Bounds on ground-state correlations in the attractive Hubbard model on the square tube at n = 3/4

Spin-½ electrons move on an infinite one-dimensional lattice with sites A, B, C and D in each cell. Each cell's bonds, with the far end's cell offset in brackets, are of two types:
  α (legs): A–A(1), B–B(1), C–C(1), D–D(1), with t = 1
  β (rungs): A–B, A–D, B–C, C–D, with t = 0.5
Each site has four bonds.

  H = −Σ_bonds t T_ij + Σ_sites U d_i,

with T_ij = Σ_σ (c†_iσ c_jσ + h.c.), n_i = n_i↑ + n_i↓ and d_i = n_i↑ n_i↓. Here U = −1. There are n = 3/4 electrons per site, or 3 per cell, and e is the ground-state energy per site. What can be proved about ⟨d(A0)⟩ and ⟨T(A0,A1)⟩ and about other local means, in any ground state averaged over the translations and point symmetries of H? Sites are named by position, so B1 is site B of cell 1.

Bounds and proved ranges are rounded outwards (lower ends down, upper ends up), and a tiny safety margin can shift even round values. Percentages and ratios come from the printed numbers.

Averaging also over spin rotations changes none of the means bounded here. The state's expectation values (moments) have the given density, and obey four more kinds of constraint. Minimizing and maximizing a mean over all symmetric moments that do so is a semidefinite program, whose dual certifies the range.

Positivity: ⟨O†O⟩ ≥ 0 for every O on one bond, and for all linear combinations of the following. Operators are taken from windows: those of radius 0 to 3, counted in bonds, around the sites A0 A1 hold 2, 8, 16 and 24 sites. The largest supplies c_i; b_i. That of radius 1 supplies S_i; {n_i, n_i²}; c_i c_i; c†_i c_j; c_i c_j; ñ_i c_j; S_i c_j; c†_i c_j c_j. Here a pair i, j is a bond; ñ_i = n_i − 1; b_iσ = (2n_i,−σ − 1)c_iσ; S is the spin. Adjoints and all spin components are included. Positivity is also imposed for all O on the sites A0 B0 A1 B1. These involve 818 moments and give e ≥ −1.4673.

Energy: a ground state lies below every trial state. Uncorrelated sites, filled at random so as to minimize just the on-site terms, have energy −0.375. A BCS state (on-site pair amplitudes up to 0.03) gives e ≤ −1.4062. Matrix-product states of bond dimension 16, 40 and 100 give e ≤ −1.1373, −1.2409 and −1.3135. So the moments' energy is held below −1.4062.

Stationarity: ⟨[H, O]⟩ = 0 for every number-conserving O. A search among O of low degree gave eleven independent equations with no new moments, raising the bound to −1.4656. Examples follow. We write P_ij = c†_i↑ c†_i↓ c_j↓ c_j↑ + h.c., X_ij = Σ_σ (c†_iσ c_jσ + h.c.) n_i,−σ, Y_ij = Σ_σ (c†_iσ c_jσ + h.c.)(n_i,−σ − n_j,−σ)², S_ij = ½ c†_i σ c_j + h.c. (σ being the Pauli matrices) and R_kij = c†_k↑ c†_k↓ (c_i↓ c_j↑ + c_j↓ c_i↑) + h.c.
O = Σ_σ n_i,−σ c†_iσ c_jσ − h.c., with i = A2, j = A1, gives after merging equivalent terms
  4⟨d(A1)⟩ − ⟨n(A1) n(A2)⟩ + 4⟨S(A1)·S(A2)⟩ + 2⟨P(A1,A2)⟩ − 0.5⟨Y(A1,A2)⟩ + ⟨X(A1,B2)⟩ + ⟨X(A0,A2)⟩ − 0.5⟨n(A2) T(A1,B2)⟩ + 2⟨S(A2)·S(A1,B2)⟩ + ⟨R(A2,A1,B2)⟩ − 0.5⟨n(A2) T(A1,A3)⟩ + 2⟨S(A2)·S(A1,A3)⟩ + ⟨R(A2,A1,A3)⟩ = 0.
From the best trial state's unrounded means these terms are about 0.567, −0.417, −0.437, 0.295, −0.333, 0.054, 0.112, −0.005, −0.150, 0.099, 0.032, −0.437 and 0.290, with sum −0.330. Without stationarity, the moments found at the lowest and highest ⟨d(A0)⟩ make it −0.59 and 0.82.
O = Σ_σ n_i,−σ c†_iσ c_jσ − h.c., with i = B0, j = A0, gives after merging equivalent terms
  2⟨d(A0)⟩ − 0.5⟨n(A0) n(B0)⟩ + 2⟨S(A0)·S(B0)⟩ + ⟨P(A0,B0)⟩ − 0.5⟨Y(A0,B0)⟩ + 0.5⟨X(A0,C0)⟩ + 2⟨X(A0,B1)⟩ − 0.25⟨n(B0) T(A0,C0)⟩ + ⟨S(B0)·S(A0,C0)⟩ + 0.5⟨R(B0,A0,C0)⟩ − ⟨n(B0) T(A0,B1)⟩ + 4⟨S(B0)·S(A0,B1)⟩ + 2⟨R(B0,A0,B1)⟩ = 0.
From the best trial state's unrounded means these terms are about 0.28, −0.27, −0.03, 0.02, −0.09, −0.01, 0.11, 0.02, −0.03, 0.02, −0.01, −0.30 and 0.20, with sum −0.09. Without stationarity, the moments found at the lowest and highest ⟨d(A0)⟩ make it −0.12 and 0.24.

Stability: the state is a ground state of H − μN for some chemical potential μ, so ⟨O†[H − μN, O]⟩ ≥ 0. This is imposed for linear combinations of one-site operators from the window of radius 1. Since μ is unknown, they have to conserve N. For Hermitian O it is the sum rule ⟨[O, [H, O]]⟩ ≥ 0:
  O = d(A0) gives ⟨X(A0,B0)⟩ + 2⟨X(A0,A1)⟩ ≥ 0;
  O = n(A0) gives ⟨T(A0,B0)⟩ + 2⟨T(A0,A1)⟩ ≥ 0.

The table has the proved ranges as constraints are added, and then as some are weakened again.
constraints | ⟨d(A0)⟩ | ⟨T(A0,A1)⟩ | seconds
single bonds and energy | 0.012 to 0.354 | 0.445 to 1.501 | 0.1
positivity and energy | 0.112 to 0.249 | 0.868 to 1.199 | 9
+ stationarity | 0.130 to 0.214 | 0.879 to 1.192 | 8
+ stability | 0.130 to 0.214 | 0.879 to 1.192 | 9
no energy ceiling | 0.000 to 0.376 | −0.096 to 1.199 | 8
no energy ceiling and no stability | 0.000 to 0.376 | −1.199 to 1.199 | 7
For ⟨d(A0)⟩, stationarity narrows the range by 39%. With no ceiling it is 4.5 times as wide. For ⟨T(A0,A1)⟩, stationarity narrows the range by 5.4%. With no ceiling it is 4.1 times as wide, and there stability cuts 46% of the range.

With all constraints, the proved ranges are these, beside uncertified values.
mean | bonds apart | proved range | best trial state
⟨d(A0)⟩ | 0 | 0.130 to 0.214 | 0.142
⟨T(A0,A1)⟩ | 1 | 0.879 to 1.192 | 1.079
⟨T(A0,B0)⟩ | 1 | 0.087 to 0.679 | 0.371
⟨T(A0,B1)⟩ | 2 | 0.016 to 0.328 | 0.146
⟨T(B0,D0)⟩ | 2 | −0.455 to 0.333 | −0.048
⟨T(A0,A2)⟩ | 2 | −0.066 to 0.544 | 0.301
⟨S(A0)·S(B0)⟩ | 1 | −0.110 to 0.053 | −0.013
⟨S(A0)·S(A1)⟩ | 1 | −0.155 to −0.039 | −0.109
⟨S(B0)·S(D0)⟩ | 2 | −0.251 to 0.249 | −0.0002
⟨S(A0)·S(B1)⟩ | 2 | −0.149 to 0.073 | −0.002
⟨n(A0) n(B0)⟩ | 1 | 0.260 to 0.826 | 0.545
⟨n(A0) n(A1)⟩ | 1 | 0.220 to 0.619 | 0.417
⟨n(A0) n(B1)⟩ | 2 | 0.240 to 0.904 | 0.560
⟨n(A0) n(A2)⟩ | 2 | 0.185 to 0.926 | 0.551
⟨P(A0,B0)⟩ | 1 | −0.192 to 0.251 | 0.019
⟨P(A0,A1)⟩ | 1 | 0.010 to 0.337 | 0.148

The sign of the spin correlation is antiferromagnetic for ⟨S(A0)·S(A1)⟩, and left open for ⟨S(A0)·S(B0)⟩, ⟨S(B0)·S(D0)⟩ and ⟨S(A0)·S(B1)⟩. The ranges prove, for instance, ⟨T(A0,A1)⟩ > ⟨T(A0,B0)⟩. The energy itself is known to 5.8% of the 1.0312 gained over the uncorrelated sites: −1.4656 ≤ e ≤ −1.4062.